Binary alloy on the bcc lattice, with V₁, V₂ and V₃

The infinite bcc lattice consists of the integer points (x, y, z) with all three coordinates even or all odd, with metric R² = x² + y² + z². Each site has an occupation n = 0 or 1, and H = Σ V nᵢnⱼ, counting each pair once, with couplings labelled by symmetry class. A solute atom has n = 1, and a host atom n = 0.

class | R² | example | pairs per site
1 | 3 | (0,0,0) to (1,1,1) | 4
2 | 4 | (0,0,0) to (2,0,0) | 3
3 | 8 | (0,0,0) to (2,2,0) | 6

Bound the least energy per site E₀ at each concentration θ from 0 to 1/3, for (V₁, V₂, V₃) = (10, 3, 2).

With spatial averages θ = ⟨n⟩ and P = ⟨nᵢnⱼ⟩, the energy per site is E = 4V₁P₁ + 3V₂P₂ + 6V₃P₃. An inequality that holds in every state of a small cluster can be averaged over all the cluster's symmetry images. That makes it a linear constraint on these moments in any configuration, periodic or not. Below, a, b, c, … are the values on a cluster's sites, in order, and brackets give the classes of their pairs. Coexisting domains of two structures attain the chord between their points (θ, E). Kanamori's method proves a chord to be E₀ by writing E minus the chord as a sum of nonnegative terms.

For (10, 3, 2), E = 40P₁ + 9P₂ + 12P₃. A search of periodic cells suggests these structures, with moments (θ, P₁, P₂, P₃):
I: the pure host; (0, 0, 0, 0); E = 0
II: solute atoms only at (0,0,0), with periods (2,2,2), (2,−2,2), (−2,2,2) (8-site cell, space group Im-3m); (1/8, 0, 0, 0); E = 0
III: solute atoms only where 2x + z ≡ 0 mod 5 (5-site cell, space group I4/m); (1/5, 0, 1/15, 0); E = 3/5
IV: solute atoms only where 3x − z ≡ 0 mod 8 (4-site cell, space group Immm); (1/4, 0, 1/12, 1/24); E = 5/4
V: solute atoms only where z ≡ 0 mod 3 (3-site cell, C11b order); (1/3, 0, 2/9, 1/9); E = 10/3

Chord I–II is exact, as E = 40P₁ + 9P₂ + 12P₃ ≥ 0.
On the 15-site cluster a (1,1,−1), b (0,0,0), c (2,0,0), d (0,2,0), e (2,2,0), f (1,−1,1), g (−1,1,1), k (1,1,1), l (3,1,1), m (1,3,1), o (0,0,2), p (2,0,2), r (0,2,2), s (2,2,2), t (1,1,3), add these lines, whose means follow the arrows:
  −(a + b + c + d + e + f + g + l + m + o + p + r + s + t) − 2k → −16θ
  ab + ac + ad + ae + bf + bg + bk + cf + ck + cl + dg + dk + dm + ek + el + em + fo + fp + go + gr + ko + kp + kr + ks + lp + ls + mr + ms + ot + pt + rt + st → 32P₁
  ak + bc + bd + bo + ce + cp + de + dr + es + fk + gk + kl + km + kt + op + or + ps + rs → 18P₂
  af + ag + al + am + be + bp + br + cd + co + cs + do + ds + ep + er + fg + fl + ft + gm + gt + lm + lt + mt + os + pr → 24P₃
Over 2¹⁵ states the least sum is −2, so L₁ = 1 − 8θ + 16P₁ + 9P₂ + 12P₃ ≥ 0.
Chord II–III is exact, as E − (8θ − 1) = L₁ + 24P₁ ≥ 0.
On the sites of L₁, add:
  −(a + f + g + l + m + t) − 2(b + c + d + e + o + p + r + s) − 4k → −26θ
  2(bk + ck + dk + ek + ko + kp + kr + ks) + ab + ac + ad + ae + bf + bg + cf + cl + dg + dm + el + em + fo + fp + go + gr + lp + ls + mr + ms + ot + pt + rt + st → 40P₁
  ak + bc + bd + bo + ce + cp + de + dr + es + fk + gk + kl + km + kt + op + or + ps + rs → 18P₂
  af + ag + al + am + be + bp + br + cd + co + cs + do + ds + ep + er + fg + fl + ft + gm + gt + lm + lt + mt + os + pr → 24P₃
Over 2¹⁵ states the least sum is −4, so L₂ = 2 − 13θ + 20P₁ + 9P₂ + 12P₃ ≥ 0.
Chord III–IV is exact, as E − (13θ − 2) = L₂ + 20P₁ ≥ 0.
On the centred tetrahedron a (0,0,0), b (2,2,0), c (1,1,1), d (2,0,2), e (0,2,2) [ac, bc, cd, ce in class 1; ab, ad, ae, bd, be, de in 3], the integer N = a+b+c+d+e has ⟨N⟩ = 5θ and ⟨N²⟩ = 5θ + 8P₁ + 12P₃, so (N−1)(N−2) ≥ 0 gives L₃ = 1 − 5θ + 4P₁ + 6P₃ ≥ 0.
On a (1,1,−1), b (0,0,0), c (2,0,0), d (0,2,0), e (2,2,0), f (1,−1,1), g (−1,1,1), k (1,1,1), l (3,1,1), m (0,0,2), o (2,0,2), p (0,2,2), r (2,2,2), add:
  −(g + l + p + r) − 2(a + d + e + f + m + o) − 4(b + c) − 6k → −30θ
  4(bk + ck) + 2(ab + ac + ad + ae + bf + cf + dk + ek + fm + fo + km + ko) + bg + cl + dg + el + gm + gp + kp + kr + lo + lr → 42P₁
  2(ak + bc + fk) + bd + bm + ce + co + gk + kl → 12P₂
  be + bo + bp + cd + cm + cr + dm + dr + eo + ep + mr + op → 12P₃
Over 2¹³ states the least sum is −6, so L₄ = 1 − 5θ + 7P₁ + 2P₂ + 2P₃ ≥ 0.
Chord IV–V is exact, as E − (25θ − 5) = (1/2)L₃ + (9/2)L₄ + (13/2)P₁ ≥ 0.

The formation energies E − 61θ are −61/8 (II), −58/5 (III), −14 (IV) and −17 (V). A linear program at fixed θ also bounds E₀, starting from the range that the one-site moment leaves each term alone (Fréchet's inequalities). The table gives its bound at the θ of II, III, IV and V as larger clusters are admitted, and the worst gap there, relative to the 31/9 by which V beats a random arrangement with the same θ, which has E = 61/9.

θ | 1/8 | 1/5 | 1/4 | 1/3 | gap
each term alone (Fréchet) | 0 | 0 | 0 | 0 | 97%
plus L on ≤ 5 sites | 0 | 0 | 1/2 | 4/3 | 58%
plus L on ≤ 13 sites | 0 | 0 | 5/4 | 10/3 | 17%
plus L on ≤ 15 sites | 0 | 3/5 | 5/4 | 10/3 | 0

The searches whose results were kept took 1 s.